Bounds from concavity in the two-orbital Kanamori model on the cross-linked ladder at n = 13/8

Spin-½ electrons move on an infinite one-dimensional lattice with sites A and B in each cell. Each site i also has a second orbital, labelled i′. Each cell's bonds, with the far end's cell offset in brackets, are of three types:
  α (legs): A–A(1), B–B(1), with t = 1, t′ = 1
  β (rungs): A–B, with t = 0.5, t′ = 0.5
  γ (diagonals): A–B(1), B–A(1), with t = 0.25, t′ = 0.25
Each site has five bonds.

  H = Σ_bonds [−t T_ij − t′ T_i′j′] + Σ_sites [U d_i + U₂ d_i′ + ε′ n_i′ + U′ n_i n_i′ − J_H(2 S_i·S_i′ + (1/2) n_i n_i′ − P_ii′)],

with T_ij = Σ_σ (c†_iσ c_jσ + h.c.), n_i = n_i↑ + n_i↓, d_i = n_i↑ n_i↓, S_i the spin at i and P_ij = c†_i↑ c†_i↓ c_j↓ c_j↑ + h.c. Here U = 8, U₂ = 8, ε′ = 1, U′ = 4 and J_H = 2. There are n = 13/8 electrons per site, or 13/4 per cell, and e is the ground-state energy per site. What do energy bounds at other values of U prove about w = ⟨∂H/∂U⟩ per site, in any ground state at U = 8?

Bounds on e and w are rounded outwards (lower ones down, upper ones up). Gaps come from the printed numbers.

Here w = ⟨d_i⟩, averaged over equivalent terms. The ground state at U = 8 is a trial state at any other U, so e(U) ≤ e(8) + (U − 8)w. A lower bound at a larger U therefore limits w from below, and one at a smaller U from above.

Lower bounds come from Anderson's argument. In a symmetry-averaged state equivalent terms have equal means, so one cell of H − μ Σ (n_i + n_i′) has the same mean as any cluster operator h with the same total coefficient for each type of term. That mean is at least the lowest level of h over all particle numbers. All sites are equivalent. The coefficients are optimized on the sites A0 B0 A1, and then on A0 B0 A1 B1, in 2 s a point. Sites are named by position, so B1 is site B of cell 1. Upper bounds are from matrix-product states of bond dimension up to 56. The gap between the two is given relative to the energy that the upper bound gains over uncorrelated sites, filled at random so as to minimize just the on-site terms.

At U = 8, with sites numbered from 1 as listed, the coefficients on three sites, at μ = 4.37, round to
  h = −2 T_13 − 2 T_1′3′ − 0.5 T_12 − 0.5 T_1′2′ − 0.5 T_23 − 0.5 T_2′3′ + 1.8 P_11′ + 0.39 P_22′ + 1.81 P_33′ − 3.52 S_1·S_1′ − 0.96 S_2·S_2′ − 3.52 S_3·S_3′ + 7.95 d_1 + 0.11 d_2 + 7.94 d_3 + 7.27 d_1′ + 1.46 d_2′ + 7.27 d_3′ + 2.73 n_1 n_1′ + 0.53 n_2 n_2′ + 2.74 n_3 n_3′ − 2.82 n_1′ − 1.1 n_2′ − 2.82 n_3′ − 4.11 n_1 − 0.51 n_2 − 4.12 n_3.
With 0, 1, 2, … electrons the lowest levels are about 0.00, −6.20, −10.38, −13.00, −14.642, −14.646, −14.604, −13.93, −12.32, −5.52, 2.64, 13.12, 25.04. The proved minimum gives e ≥ [−14.6465 + 4.37 × 3.25]/2 = −0.222.

At U = 16, the coefficients on three sites, at μ = 4.12, round to
  h = −2 T_13 − 2 T_1′3′ − 0.5 T_12 − 0.5 T_1′2′ − 0.5 T_23 − 0.5 T_2′3′ + 1.84 P_11′ + 0.33 P_22′ + 1.83 P_33′ − 3.48 S_1·S_1′ − 1.03 S_2·S_2′ − 3.49 S_3·S_3′ + 14.6 d_1 + 2.8 d_2 + 14.6 d_3 + 7.22 d_1′ + 1.55 d_2′ + 7.23 d_3′ + 2.63 n_1 n_1′ + 0.74 n_2 n_2′ + 2.63 n_3 n_3′ − 2.52 n_1′ − 1.19 n_2′ − 2.53 n_3′ − 3.58 n_1 − 1.08 n_2 − 3.58 n_3.
The levels are about 0.00, −5.69, −9.63, −11.49, −13.107, −13.111, −12.88, −11.31, −8.04, −0.22, 9.43, 24.76, 43.04. The proved minimum gives e ≥ [−13.1114 + 4.12 × 3.25]/2 ≥ 0.139.

The table's other lower bounds, including all those on 4 sites, come from separate certificates that are not shown. Unless stated otherwise, what follows uses the better lower bound in each row.
U | lower bound, 3 sites | lower bound, 4 sites | upper bound | uncorrelated sites | gap
0 | −1.509 | −1.359 | – | – | –
2 | −0.947 | −0.633 | – | – | –
4 | −0.617 | −0.257 | 0.849 | 1.875 | 108%
6 | −0.386 | −0.010 | – | – | –
8 | −0.222 | 0.163 | 1.038 | 1.875 | 105%
12 | −0.001 | 0.382 | – | – | –
16 | 0.139 | 0.509 | 1.126 | 1.875 | 82%
24 | 0.289 | 0.626 | – | – | –
32 | 0.340 | 0.684 | – | – | –

The chords from U = 8 are:
  to 0: w ≤ (1.038 + 1.359)/8 ≤ 0.300
  to 2: w ≤ (1.038 + 0.633)/6 ≤ 0.279
  to 4: w ≤ (1.038 + 0.257)/4 ≤ 0.324
  to 6: w ≤ (1.038 + 0.010)/2 ≤ 0.524
  to 12: w ≥ (0.382 − 1.038)/4 ≥ −0.164
  to 16: w ≥ (0.509 − 1.038)/8 ≥ −0.067
  to 24: w ≥ (0.626 − 1.038)/16 ≥ −0.026
  to 32: w ≥ (0.684 − 1.038)/24 ≥ −0.015
So −0.015 ≤ w ≤ 0.279, from U = 32 and 2. The trial state has 0.023 (uncertified). With three sites the range is −0.030 to 0.319. The short chord to 12 is not the best, and over so small a step the gap 0.875 amounts to 0.22 in w. The lower limit adds nothing to the obvious w ≥ 0.

At U = 4 the best chords go to 32 and 0: w ≥ (0.684 − 0.849)/28 ≥ −0.006 and w ≤ (0.849 + 1.359)/4 ≤ 0.552, against 0.078 in the trial state.
At U = 16 the best chords go to 32 and 6: w ≥ (0.684 − 1.126)/16 ≥ −0.028 and w ≤ (1.126 + 0.010)/10 ≤ 0.114, against 0.005 in the trial state.
These two ranges overlap, so they do not prove that w changes at all. Concavity also fills in the table: e(10) is at least the average of 0.163 and 0.382, so at least 0.272, and at most 1.038 + 2 × (0.279) ≤ 1.596.